Intermediate Hamiltonians for a potential that changes its power in two dimensions

In the continuum in two dimensions, H = −∇² + V(r) (ħ = 1, mass ½), with V(r) = 0.5√(1 + r⁴). Bound the lowest level E with |m| = 1 and with |m| = 2, by splitting off a solvable harmonic Hamiltonian H₀ and projecting the rest on N functions. Errors, in brackets, are relative to the kinetic energy.

Bounds are rounded outwards (lower ones down, upper ones up). Errors come from the printed numbers.

Write H = H₀ + W with W > 0. By Cauchy–Schwarz, W ≥ Σ|i⟩(B⁻¹)ᵢⱼ⟨j| for any N functions, where Bᵢⱼ = ⟨i|1/W|j⟩. Bazley takes H₀'s lowest eigenstates, so the levels are bounded below by those of an N×N matrix, but capped at the first level of H₀ that is left out. Ritz's upper bound uses ⟨i|W|j⟩ in place of B⁻¹. Integrals and eigenvalues are enclosed in interval arithmetic, and errors are measured from the middle of a validated node count's interval. The tables give that matrix's lowest eigenvalue, the cap, and the resulting bounds.

For |m| = 1, 2.95318427 < E < 2.95318428, with a kinetic energy near 1.37, and the next level is between 5.759367 and 5.759368, with a kinetic energy near 2.80. The base potential 0.09 + 0.49r² leaves W = −0.09 − 0.49r² + 0.5√(1 + r⁴). H₀'s levels begin 2.89, 5.69 and 8.49, and its first two reduced radial functions are r^(3/2) e^(−7r²/20) and (1 − 7r²/20)r^(3/2) e^(−7r²/20). In the first, ⟨1/W⟩ ≈ 40.3849, whose inverse 0.0247617 replaces ⟨W⟩ ≈ 0.0643093. For N = 2, with normalized functions, B ≈ [[40.3849, −23.6134], [−23.6134, 42.0043]] and B⁻¹ ≈ [[0.0368864, 0.0207363], [0.0207363, 0.0354643]].
N | matrix's lowest | cap | lower | Ritz | lower, next level
1 | 2.9148 | 5.69 | 2.914 (2.9%) | 2.9544 (0.089%) | 5.690 (2.5%)
2 | 2.9267 | 8.49 | 2.926 (2.0%) | 2.95358 (0.029%) | 5.725 (1.2%)
3 | 2.9420 | 11.29 | 2.942 (0.82%) | 2.95331 (0.0092%) | 5.727 (1.2%)
4 | 2.94807 | 14.09 | 2.9480 (0.38%) | 2.953227 (0.0031%) | 5.743 (0.58%)
6 | 2.95194 | 19.69 | 2.9519 (0.094%) | 2.9531914 (0.00052%) | 5.7551 (0.15%)

Lowering the base to 0.49r² − 4.1 makes W more nearly constant, but lowers the caps. In its lowest state, ⟨1/W⟩ ≈ 0.2351181487, whose inverse 4.25318082 replaces ⟨W⟩ ≈ 4.25431. For N = 2, with normalized functions, B ≈ [[0.23511815, −0.0024560660], [−0.0024560660, 0.23485466]] and B⁻¹ ≈ [[4.253645, 0.04448383], [0.04448383, 4.258418]].
N | matrix's lowest | cap | lower | Ritz | lower, next level
1 | 2.95318082 | 1.5 | 1.50 (106%) | 2.9544 (0.089%) | 1.50 (152%)
2 | 2.952940 | 4.3 | 2.95294 (0.018%) | 2.95358 (0.029%) | 4.30 (52%)
3 | 2.953026 | 7.1 | 2.95302 (0.012%) | 2.95331 (0.0092%) | 5.75901 (0.013%)
4 | 2.9530979 | 9.9 | 2.953097 (0.0064%) | 2.953227 (0.0031%) | 5.75912 (0.0088%)
6 | 2.9531601 | 15.5 | 2.953160 (0.0018%) | 2.9531914 (0.00052%) | 5.759284 (0.0030%)
The cap sets the lower bound on E at N = 1.
The lowered base gives the better lower bound on E at N = 2, 3, 4 and 6.

For |m| = 2, 4.32206968 < E < 4.32206970, with a kinetic energy near 2.09, and the next level is between 7.144280 and 7.144281, with a kinetic energy near 3.51. With the base 0.09 + 0.49r², H₀'s levels begin 4.29, 7.09 and 9.89, and its first two reduced radial functions are r^(5/2) e^(−7r²/20) and (1 − 7r²/30)r^(5/2) e^(−7r²/20). In the first, ⟨1/W⟩ ≈ 57.0821, whose inverse 0.0175186 replaces ⟨W⟩ ≈ 0.0323099. For N = 2, with normalized functions, B ≈ [[57.08214, −10.57506], [−10.57506, 31.16582]] and B⁻¹ ≈ [[0.0186937, 0.00634308], [0.00634308, 0.0342387]].
N | matrix's lowest | cap | lower | Ritz | lower, next level
1 | 4.3075 | 7.09 | 4.307 (0.72%) | 4.32231 (0.011%) | 7.090 (1.5%)
2 | 4.3087 | 9.89 | 4.308 (0.67%) | 4.32223 (0.0077%) | 7.124 (0.58%)
3 | 4.31657 | 12.69 | 4.3165 (0.27%) | 4.322119 (0.0024%) | 7.124 (0.58%)
4 | 4.31954 | 15.49 | 4.3195 (0.12%) | 4.322089 (0.00092%) | 7.1346 (0.28%)
6 | 4.321418 | 21.09 | 4.32141 (0.032%) | 4.3220732 (0.00017%) | 7.1416 (0.076%)

Lowering the base to 0.49r² − 4.1 makes W more nearly constant, but lowers the caps. In its lowest state, ⟨1/W⟩ ≈ 0.23685485, whose inverse 4.221995 replaces ⟨W⟩ ≈ 4.22231. For N = 2, with normalized functions, B ≈ [[0.23685485, −0.00085055992], [−0.00085055992, 0.23562892]] and B⁻¹ ≈ [[4.2220498, 0.015240516], [0.015240516, 4.2440162]].
N | matrix's lowest | cap | lower | Ritz | lower, next level
1 | 4.3219950 | 2.9 | 2.90 (68%) | 4.32231 (0.011%) | 2.90 (121%)
2 | 4.321967 | 5.7 | 4.32196 (0.0052%) | 4.32223 (0.0077%) | 5.70 (41%)
3 | 4.3220014 | 8.5 | 4.322001 (0.0033%) | 4.322119 (0.0024%) | 7.14409 (0.0054%)
4 | 4.3220308 | 11.3 | 4.322030 (0.0019%) | 4.322089 (0.00092%) | 7.14414 (0.0040%)
6 | 4.3220575 | 16.9 | 4.322057 (0.00061%) | 4.3220732 (0.00017%) | 7.144232 (0.0014%)
The cap sets the lower bound on E at N = 1.
The lowered base gives the better lower bound on E at N = 2, 3, 4 and 6.